A moment bootstrap for the attractive Hubbard model on the two-leg ladder at n = 1

Spin-½ electrons move on an infinite one-dimensional lattice with sites A and B in each cell. Each cell's bonds, with the far end's cell offset in brackets, are of two types:
  α (legs): A–A(1), B–B(1), with t = 1
  β (rungs): A–B, with t = 2
Each site has three bonds.

  H = −Σ_bonds t T_ij + Σ_sites (U/2) q_i²,

with T_ij = Σ_σ (c†_iσ c_jσ + h.c.) and q_i = n_i − 1. Here U = −4. There is n = 1 electron per site, and e is the ground-state energy per site. Which families of operators raise the lower bound on e most?

Bounds on e are rounded outwards (lower ones down, upper ones up). Gaps and percentages come from the rounded bounds.

For any operators O_a, the matrix ⟨O_a† O_b⟩ is positive semidefinite. The expectation values (moments) of a ground state averaged over the symmetries of H, particle–hole included, obey this. So the least energy of all symmetric moments that do, and that have the given density, is a lower bound, which a sum of squares certifies. Sites are named by position, so B1 is site B of cell 1. The equation of motion
  [c↑(A1), H] = −[c↑(A0) + c↑(A2)] − 4(n↓(A1) − ½) c↑(A1) − 2 c↑(B1)
suggests which O to try.

Positive density matrices on single bonds, kept throughout, give e ≥ −5.12311. At that optimum the amplitudes g = ⟨c†_i↑ c_j↑⟩ around a site have Σg² = 3 × 0.485² ≈ 0.706, above Pauli's limit ⟨n↑⟩(1 − ⟨n↑⟩) = 0.500 × 0.500 ≈ 0.250. Operators are taken from windows: those of radius 0 to 4, counted in bonds, around the sites A0 A1 hold 2, 6, 10, 14 and 18 sites. Taking as O every c_i and c†_i in the largest window gives −3.78152. That optimum has Σg² = 2 × 0.226² + 0.254² ≈ 0.167. The site is empty, spin up, spin down or doubly occupied with probabilities 0.465, 0.035, 0.035 and 0.465, for which Cauchy–Schwarz allows 0.035(√0.465 + √0.465)² ≈ 0.065, so no state has these moments. Adding b_iσ = (2n_i,−σ − 1)c_iσ gives −3.37898. With windows of radius 0, 1, 2, 3 and 4 this bound is −5.12311, −3.44152, −3.38381, −3.37921 and −3.37898.

Upper bounds come from trial states. Uncorrelated sites, filled at random so as to minimize just the on-site terms, have energy −2. A BCS state (on-site pair amplitudes up to 0.30) gives e ≤ −3.13390. Matrix-product states of bond dimension 16, 40 and 100 give e ≤ −3.27079, −3.27338 and −3.27356. A gap is the distance from a lower bound to −3.27356, relative to the energy −2 + 3.27356 = 1.27356 gained over the uncorrelated sites.

Each round now tries every remaining family and keeps the best. One-site operators fill the window of radius 3, and the others that of radius 2, which has 12 bonds. Here a pair i, j is a bond; a triple i, j, k is any three connected sites; l is two bonds from i; S is the spin. Adjoints and all spin components are included. The 4-site ρ is the density matrix of the sites A0 B0 A1 B1. A ground state also has ⟨[H, O]⟩ = 0, which is tried for number-conserving O of low degree whose equation needs no new moments. Each entry is the rise of the rounded lower bound, in percent of the distance 0.10542 from −3.37898 to the upper bound, and 0 stands for anything under 0.05.
family | new moments at first | round 1 | round 2 | round 3 | round 4 | round 5 | round 6
{n_i, n_i², S_i, c†_i c_j} | 107 | 0 | 0 | 0 | 0 | 0.3 | 0.4
{c_i c_i, c_i c_j} | 42 | 0 | 0 | 0 | 0 | 0.2 | 1.1
q_i c_j | 60 | 18.7 | 12.5 | 6.7 | 2.2 | 3.0 | 5.6
S_i c_j | 80 | 19.0 | 28.8 | kept | kept | kept | kept
c†_i c_j c_j | 59 | 13.0 | 11.0 | 5.6 | 1.7 | 4.0 | kept
S_i S_j | 40 | 0 | 0 | 0 | 0 | 0 | 0
S_i b_j | 80 | 11.6 | 14.8 | 14.8 | kept | kept | kept
q_i b_j | 60 | 8.4 | 2.1 | 3.0 | 1.5 | 2.0 | 1.3
c_i c_j c_k | 121 | 0 | 0 | 0 | 0 | 0 | 0
S_i c_l | 130 | 32.8 | kept | kept | kept | kept | kept
4-site ρ | 160 | 7.5 | 0.3 | 0.7 | 3.3 | kept | kept
⟨[H, O]⟩ = 0 | 0 | no equations | no equations | no equations | no equations | 0 | 0.4
Most of what 4-site ρ offered in round 1 is also supplied by S_i c_l. Most of what q_i b_j offered in round 1 is also supplied by S_i c_l.

In the ladder each row adds to those above it. The last columns are some uncertified means at one optimum. Sums and limits use their unrounded values.
added | moments | largest matrix | seconds for this solve alone | lower bound | gap | q_i² | T_ij on α | T_ij on β | S_i·S_j on α | S_i·S_j on β | Σg² | its Cauchy–Schwarz limit
bonds only | 13 | 4 | <0.1 | −5.12311 | 145% | 0.621 | 1.940 | 1.940 | −0.284 | −0.284 | 0.706 | 0.235
c_i | 21 | 18 | <0.1 | −3.78152 | 40% | 0.931 | 0.904 | 1.016 | −0.046 | −0.052 | 0.167 | 0.065
b_i | 37 | 36 | <0.1 | −3.37898 | 8.3% | 0.776 | 0.407 | 1.420 | −0.051 | −0.144 | 0.147 | 0.174
S_i c_l | 167 | 64 | 0.1 | −3.34435 | 5.6% | 0.777 | 0.372 | 1.418 | −0.048 | −0.140 | 0.143 | 0.173
S_i c_j | 296 | 88 | 0.3 | −3.31403 | 3.2% | 0.754 | 0.344 | 1.463 | −0.013 | −0.141 | 0.149 | 0.186
S_i b_j | 496 | 112 | 0.9 | −3.29846 | 2.0% | 0.748 | 0.278 | 1.525 | −0.007 | −0.154 | 0.155 | 0.188
4-site ρ | 632 | 112 | 0.9 | −3.29493 | 1.7% | 0.749 | 0.263 | 1.534 | −0.008 | −0.157 | 0.156 | 0.188
c†_i c_j c_j | 770 | 136 | 1 | −3.29076 | 1.4% | 0.748 | 0.252 | 1.543 | −0.007 | −0.159 | 0.157 | 0.189
q_i c_j | 932 | 160 | 2 | −3.28482 | 0.88% | 0.745 | 0.226 | 1.569 | −0.006 | −0.163 | 0.160 | 0.190
all the others at once | 1375 | 184 | 5 | −3.28277 | 0.72% | 0.742 | 0.214 | 1.584 | −0.005 | −0.166 | 0.162 | 0.191
A spin with three neighbours has Σ_j S_i·S_j ≥ −1.25. In the row 'c_i', a site holds a spin with probability 0.070, which allows −0.088, yet the sum is −0.145. The later rows respect this to 0.01.

From the bound −3.28482 after round 6, leaving out c_i costs 0.01978; S_i c_j costs 0.01120; b_i costs 0.00982; S_i c_l costs 0.00735; c†_i c_j c_j costs 0.00700; q_i c_j costs 0.00594; 4-site ρ costs 0.00274; S_i b_j costs 0.00260.

The gap 0.00921 of the best bound splits among the terms of H by the difference of their uncertified means:
term | coefficient per site | mean in the bound | in the best trial state | part of the gap
q_i² | −2 | 0.7424 | 0.7434 | −0.0020
T_ij on α bonds | −1 | 0.2143 | 0.1385 | 0.0758
T_ij on β bonds | −1 | 1.5837 | 1.6483 | −0.0646

Result: −3.28277 ≤ e ≤ −3.27356, a gap of 0.72%. The best mean-field energy found, −3.13390, is too high by 0.13966 to 0.14887.